Freezing one spin at a time: a lower bound for a 10-site piece of the triangular lattice in the Hubbard model

The sites, with one orbital each, lie on a triangular grid:

                   1
 2   3   4       5   6
   7       8   9
        10

The 11 nearest-neighbour bonds are 2–3–4, 5–6, 8–9, 1–5, 1–6, 2–7, 3–7, 4–8, 5–9 and 8–10. The Hamiltonian is H = −t Σ hᵢⱼ + U Σ nᵢ↑nᵢ↓, where hᵢⱼ = Σσ (c†ᵢσ cⱼσ + h.c.) hops along a bond. Here t = 1 and U = 1, so energies are in units of t.

We bound E₀, the lowest energy of this finite lattice model with 12 electrons, from below using only 10×10 matrices.

Bounds are rounded outwards (lower ones down, upper ones up), unless marked “about”. Gaps and percentages come from the printed numbers.

The one-electron levels are −2.316, −2.170, −1.579, −0.311, −0.135, 1 (three times), 1.481 and 2.030, so 12 free electrons leave an open shell, with two in the three orbitals at 1. Minimizing the one-body part and the interaction separately gives about −9.02. From above, the best determinant found, which breaks spin symmetry with |n↑ − n↓| up to 0.54, gives −7.602 and a Lanczos vector of spin 0 over 44,100 determinants gives E₀ ≤ −7.717, a correlation energy of 0.115.

Every multiplet has a state with six electrons of each spin. Write H = H↑ + H↓, where H↑ has the up spins' one-body terms and half of the interaction. The down electrons don't move in H↑ (a Falicov–Kimball model), so its minimum is found by freezing them on six sites, raising those by 0.5, and filling the lowest six levels. H↓ has the same minimum. There are 210 patterns, in 60 symmetry classes, and all were bounded in interval arithmetic in <0.01 s. These are the lowest eight and the highest two. A bond is cut if just one of its ends holds a frozen electron.

frozen on | equivalent patterns | bonds cut | moving electrons there | energy ≥
{1, 3, 4, 5, 6, 8} | 2 | 5 | 2.61 | −4.1626
{2, 3, 4, 5, 7, 8} | 2 | 5 | 2.63 | −4.1559
{1, 3, 5, 6, 8, 10} | 2 | 6 | 2.67 | −4.1372
{1, 2, 3, 5, 6, 8} | 4 | 7 | 2.69 | −4.1095
{1, 2, 3, 5, 6, 7} | 1 | 2 | 2.74 | −4.0716
{1, 3, 4, 5, 6, 9} | 2 | 4 | 2.85 | −4.0472
{1, 3, 4, 5, 6, 10} | 2 | 5 | 2.85 | −4.0406
{1, 2, 4, 5, 6, 7} | 2 | 5 | 2.82 | −4.0394
{1, 2, 3, 4, 9, 10} | 8 | 8 | 3.27 | −3.7980
{1, 2, 4, 8, 9, 10} | 4 | 6 | 3.32 | −3.7697

With {1, 3, 4, 5, 6, 8} frozen, the filled levels are −2.030, −1.823, −1.250, −0.102, 0.043 and 1, and the next is 1.367. Before rounding, the filled levels add up to the table's first energy, so E₀ ≥ 2×(−4.1626) = −8.3252. That closes 53% of the distance from −9.02 to the upper bound and leaves 529% of the correlation energy.

Nothing yet makes the frozen and the moving electrons share one density, as the two spins do at Sᶻ = 0 in any multiplet. Adding Σ wᵢ(nᵢ↑ − nᵢ↓) to H↑ and subtracting it from H↓ leaves H unchanged, and keeps the halves mirror images. A moving electron now pays wᵢ and a frozen one −wᵢ. The table gives mean densities per spin and site for the pattern above, each rounded on its own, and tuned values of w, with w₁ = 0.

equivalent sites | frozen | moving | trial state | w
1, 2, 6, 7 | 1/2 | 0.65 | 0.64 | 0
3, 5 | 1 | 0.38 | 0.46 | −0.04
4, 9 | 1/2 | 0.71 | 0.66 | 0.07
8 | 1 | 0.43 | 0.52 | −0.01
10 | 0 | 0.81 | 0.67 | 0.09

lowest patterns now | bonds cut | filled levels' sum ≥ | Σw over the pattern | energy ≥
{1, 3, 4, 5, 6, 8} | 5 | −4.0279 | −0.02 | −4.0079
{1, 2, 4, 6, 7, 9} | 8 | −3.8675 | 0.14 | −4.0075
{1, 3, 5, 6, 8, 10} | 6 | −4.0060 | 0 | −4.0060
{1, 3, 4, 5, 6, 10} | 5 | −3.9251 | 0.08 | −4.0051
{1, 4, 5, 6, 8, 10} | 3 | −3.8950 | 0.11 | −4.0050
{1, 3, 4, 6, 9, 10} | 8 | −3.8135 | 0.19 | −4.0035

So E₀ ≥ 2×(−4.0079) = −8.0158, and the gap shrinks by 51%, to 260% of the correlation energy. For other U and electron numbers N the same steps give:

U | N | a lowest pattern at w = 0 | bonds cut | E₀ ≥ | with tuned w | E₀ ≤ (determinant)
−4 | 12 | {1, 2, 4, 6, 9, 10} | 9 | −30.180 | −29.741 | −28.346
0.5 | 12 | {1, 3, 4, 5, 6, 8} | 5 | −9.650 | −9.495 | −9.301
2 | 12 | {1, 3, 4, 5, 6, 8} | 5 | −5.792 | −5.259 | −4.289
4 | 12 | {1, 3, 4, 5, 6, 8} | 5 | −1.052 | −0.330 | 1.498
8 | 12 | {1, 2, 3, 5, 6, 7} | 2 | 7.446 | 8.275 | 10.721
16 | 12 | {1, 2, 3, 5, 6, 7} | 2 | 23.698 | 24.633 | 27.286
1 | 6 | {4, 9, 10} | 5 | −11.577 | −11.279 | −11.172
1 | 8 | {1, 2, 6, 10} | 5 | −11.606 | −11.404 | −11.169
1 | 10 | {1, 2, 3, 5, 6} | 4 | −11.116 | −10.582 | −10.379
1 | 14 | {1, 3, 4, 5, 6, 8, 9} | 3 | −4.869 | −4.528 | −4.345
1 | 16 | {1, 2, 3, 4, 5, 8, 9, 10} | 4 | −0.952 | −0.557 | −0.436
1 | 18 | {1, 2, 3, 4, 5, 6, 8, 9, 10} | 2 | 3.947 | 4.083 | 4.124